Weighted Anderson clusters for a spin-(3/2, 1, ½, ½) Heisenberg branched chain with four sites and one pendant spin per cell

Each cell n ∈ ℤ has spins aₙ, bₙ, cₙ and dₙ of lengths 3/2, 1, ½ and ½ (ħ = 1), and

H = Σₙ [aₙ·bₙ + aₙ·cₙ + cₙ·aₙ₊₁ + bₙ·dₙ].

Bound the ground-state energy per cell, e, by sharing each coupling among its copies in a finite cluster, equally and then optimally.

Gaps and percentage ranges come from the printed, rounded bounds, and the ranges are rounded outwards (lower ends down, upper ends up).

If the translates of K add up to H, then e is at least K's lowest level. All bounds are verified and rounded outwards. On the consecutive sites a₁, b₁, c₁, d₁, a₂ (written a₁…a₂), equal shares give

K = a₁·b₁ + a₁·c₁ + c₁·a₂ + b₁·d₁.

The lowest sectors of K begin at −3.836 for total spin 0 (4 multiplets), −4.429 for 1 (10), −4.905 for 2 (11) and −3.066 for 3 (8). So e ≥ −4.905.

On c₁…a₃, equal shares give

K = a₂·b₂ + a₂·c₂ + (1/2) (c₁·a₂ + c₂·a₃) + b₂·d₂.

The lowest sectors of K begin at −4.422 for total spin 0 (14 multiplets), −4.963 for 1 (35), −4.963 for 2 (40) and −4.325 for 3 (31). So e ≥ −4.963.

On average the two lowest multiplets have ⟨c₁·a₂⟩ = −1.14 and ⟨c₂·a₃⟩ = −0.75. To first order, moving part of a positive coupling to a copy with a higher mean raises the mean level. Optimizing and rounding gives

K = a₂·b₂ + a₂·c₂ + 0.1 c₁·a₂ + 0.9 c₂·a₃ + b₂·d₂.

The lowest sectors of K begin at −4.407 for total spin 0, −4.894 for 1, −4.894 for 2 and −4.755 for 3. So e ≥ −4.894. These shares leave d₁ out altogether. This cluster's −4.893 in the table below uses the shares before rounding.

Matrix-product states of bond dimension χ give e ≤ −4.296 (χ = 2), −4.743 (χ = 4), −4.770 (χ = 8) and −4.772 (χ = 16 to 48). For 9 of the 17 clusters tried, picked by their results, the table has the lower bound with equal shares, that level's total spin, and the bound with optimized shares. A gap is the distance to −4.772 as a fraction of |e| ≈ 4.772.

cluster | spins | states | equal shares | total spin | gap | optimized | gap | time
a₁…a₂ | 5 | 192 | −4.905 | 2 | 2.8% | −4.905 | 2.8% | 0.01 s
c₁…d₂ | 6 | 192 | −5.351 | ½ | 12% | −5.351 | 12% | 0.01 s
b₁…c₂ | 6 | 288 | −5.5 | degenerate | 15% | −5.5 | 15% | 0.01 s
d₁…a₃ | 6 | 384 | −4.905 | degenerate | 2.8% | −4.905 | 2.8% | 0.01 s
a₁…b₂ | 6 | 576 | −5.023 | 1 | 5.3% | −4.904 | 2.8% | 0.04 s
c₁…a₃ | 7 | 768 | −4.963 | degenerate | 4.0% | −4.893 | 2.5% | 0.05 s
a₁…d₂ | 8 | 2304 | −4.973 | 1 | 4.2% | −4.860 | 1.8% | 0.09 s
a₁…a₃ | 9 | 9216 | −4.843 | 5/2 | 1.5% | −4.827 | 1.2% | 0.4 s
d₁…a₄ | 10 | 18432 | −4.843 | degenerate | 1.5% | −4.827 | 1.2% | 0.8 s

So −4.827 ≤ e ≤ −4.772. The lower bound comes from the row a₁…a₃, whose shares are listed below. The cluster b₁…c₂, which cuts a₁·b₁, a₁·c₁ on the left and c₂·a₃, b₂·d₂ on the right, leaves an optimized gap of 0.728, which is 5.5 times the 0.132 of a₁…b₂, which cuts c₀·a₁ on the left and a₂·c₂, b₂·d₂ on the right. On a₁…d₂ optimizing gains 0.113. With the rest kept equal, reweighting aₙ·bₙ alone recovers 13% of the unrounded gain; aₙ·cₙ alone, 99.8%; bₙ·dₙ alone, 6% (separate gains need not add up).

On a₁…a₃, the rounded shares below, listed from left to right, prove e ≥ −4.827. At the optimum, some state of the lowest level gives all copies of a term one mean. The means are uncertified.

term | copies' means at equal shares | new shares | common mean at the optimum | trial state
aₙ·bₙ | −2.19, −2.11 | 0.29, 0.71 | −2.133 | −2.107
aₙ·cₙ | −0.98, −0.88 | 0.56, 0.44 | −0.928 | −0.919
cₙ·aₙ₊₁ | −0.89, −1.03 | 0.68, 0.32 | −0.951 | −0.919
bₙ·dₙ | −0.79, −0.82 | 0.31, 0.69 | −0.814 | −0.827

The classical energy is −3.5, so fluctuations deepen it by 36.3 to 38.0%. Linear spin-wave theory gives −4.6901, above [−4.827, −4.772].

With coupling J on bₙ·dₙ, the cluster c₁…a₃ has these rounded best shares. The upper bounds use χ ≤ 16.

J | equal-share bound | shares of cₙ·aₙ₊₁ | e ≥ | e ≤
0.25 | −4.422 | 0.25, 0.75 | −4.398 | −4.255
0.5 | −4.571 | 0.25, 0.75 | −4.533 | −4.396
1.5 | −5.406 | 0, 1 | −5.325 | −5.206
2 | −5.871 | 0, 1 | −5.778 | −5.667